Bounding H² instead of H: the XY model in a field on a single bond

Each site has a spin ½ with Pauli matrices X, Y, Z, and a string is a product of these. Enclose the lowest eigenvalue E₀ of
  (a) H = −2X₁X₂ − 4Y₁Y₂ − Z₁ − Z₂
  (b) H = X₁X₂ + 4Y₁Y₂ − Z₁ − Z₂
  (c) H = −X₁X₂ − 2Y₁Y₂ − X₁ − X₂
  (d) H = −2X₁X₂ − Y₁Y₂ − 4X₁ − 4X₂

Bounds, including intermediate ones, are rounded outwards (lower ones down, upper ones up). Percentages come from the rounded numbers as printed.

(a) A sum Σ aP of mutually anticommuting strings squares to Σ a², so it is at least −√(Σ a²). Splitting the terms into such groups,
  −Z₁ − 2X₁X₂ ≥ −√(1 + 4) = −√5
  −Z₂ − 4Y₁Y₂ ≥ −√(1 + 16) = −√17
and E₀ ≥ −√5 − √17 ≥ −6.3592.

In H², only commuting pairs leave cross terms:
  2(−2X₁X₂)(−4Y₁Y₂) = −16Z₁Z₂
  2(−Z₁)(−Z₂) = 2Z₁Z₂
So H² = 22 − 14Z₁Z₂.

Grouping again,
  −14Z₁Z₂ ≤ 14
Thus H² ≤ 36 and E₀ ≥ −6.

For an upper bound, take the state with X₁X₂ = Y₁Y₂ = 1. Only products of the fixed strings have nonzero means, so ⟨Z₁⟩ = ⟨Z₂⟩ = 0. This gives ⟨H⟩ = −2 − 4 = −6. The bounds meet, so E₀ = −6.

(b) Grouping the terms,
  −Z₁ + X₁X₂ ≥ −√(1 + 1) = −√2
  −Z₂ + 4Y₁Y₂ ≥ −√(1 + 16) = −√17
and E₀ ≥ −√2 − √17 ≥ −5.5374.

The cross terms are
  2(X₁X₂)(4Y₁Y₂) = −8Z₁Z₂
  2(−Z₁)(−Z₂) = 2Z₁Z₂
So H² = 19 − 6Z₁Z₂.

Grouping again,
  −6Z₁Z₂ ≤ 6
Thus H² ≤ 25 and E₀ ≥ −5.

For an upper bound, take the state with X₁X₂ = Y₁Y₂ = −1. Then ⟨Z₁⟩ = ⟨Z₂⟩ = 0. This gives ⟨H⟩ = −1 + 4·(−1) = −5. The bounds meet, so E₀ = −5.

(c) Grouping the terms,
  −X₂ − 2Y₁Y₂ ≥ −√(1 + 4) = −√5
  −X₁ − X₁X₂ ≥ −2 (term by term)
and E₀ ≥ −2 − √5 ≥ −4.2361.

The cross terms are
  2(−X₁X₂)(−2Y₁Y₂) = −4Z₁Z₂
  2(−X₁X₂)(−X₁) = 2X₂
  2(−X₁X₂)(−X₂) = 2X₁
  2(−X₁)(−X₂) = 2X₁X₂
So H² = 7 − 4Z₁Z₂ + 2X₂ + 2X₁ + 2X₁X₂.

Grouping again,
  2X₂ − 4Z₁Z₂ ≤ √(4 + 16) = 2√5
  2X₁ + 2X₁X₂ ≤ 4 (term by term)
Thus H² ≤ 11 + 2√5 and E₀ ≥ −3.9335.

Squaring once more helps. B = H² − 7 has B² = 28 + 16Y₁Y₂ + 8X₁X₂ + 8X₁ + 8X₂, where
  8X₂ + 16Y₁Y₂ ≤ √(64 + 256) = 8√5
  8X₁ + 8X₁X₂ ≤ 16 (term by term)
so B ≤ 7.867 and E₀ ≥ −3.8558.

For an upper bound, take the state (unnormalized, with Z = 1 on ↑):
  2|↑↑⟩ + 5|↑↓⟩ + 5|↓↑⟩ + 2|↓↓⟩ on sites 1 and 2, with ⟨X₁⟩ = ⟨X₂⟩ = 20/29, ⟨X₁X₂⟩ = 1, ⟨Y₁Y₂⟩ = 21/29
This gives ⟨H⟩ = −1 − 2·(21/29) − 20/29 − 20/29 = −111/29 ≤ −3.8275.

Hence −3.8558 ≤ E₀ ≤ −3.8275, a gap of 0.74% of the trial energy's depth below the spectrum's mean (at 0). Numerically (uncertified) E₀ ≈ −3.8284, so the lower bound has 97% of the slack.

(d) Grouping the terms,
  −4X₂ − Y₁Y₂ ≥ −√(16 + 1) = −√17
  −4X₁ − 2X₁X₂ ≥ −6 (term by term)
and E₀ ≥ −6 − √17 ≥ −10.1232.

The cross terms are
  2(−2X₁X₂)(−Y₁Y₂) = −4Z₁Z₂
  2(−2X₁X₂)(−4X₁) = 16X₂
  2(−2X₁X₂)(−4X₂) = 16X₁
  2(−4X₁)(−4X₂) = 32X₁X₂
So H² = 37 − 4Z₁Z₂ + 16X₂ + 16X₁ + 32X₁X₂.

Grouping again,
  16X₂ − 4Z₁Z₂ ≤ √(256 + 16) = 4√17
  16X₁ + 32X₁X₂ ≤ 48 (term by term)
Thus H² ≤ 85 + 4√17 and E₀ ≥ −10.0744.

For an upper bound, take the state:
  6|↑↑⟩ + 7|↑↓⟩ + 7|↓↑⟩ + 6|↓↓⟩ on sites 1 and 2, with ⟨X₁⟩ = ⟨X₂⟩ = 84/85, ⟨X₁X₂⟩ = 1, ⟨Y₁Y₂⟩ = 13/85
This gives ⟨H⟩ = −2 − 13/85 − 4·(84/85) − 4·(84/85) = −171/17 ≤ −10.0588.

Hence −10.0744 ≤ E₀ ≤ −10.0588, a gap of 0.16% of the trial energy's depth below the spectrum's mean (at 0). Numerically E₀ ≈ −10.0623, so the lower bound has 78% of the slack.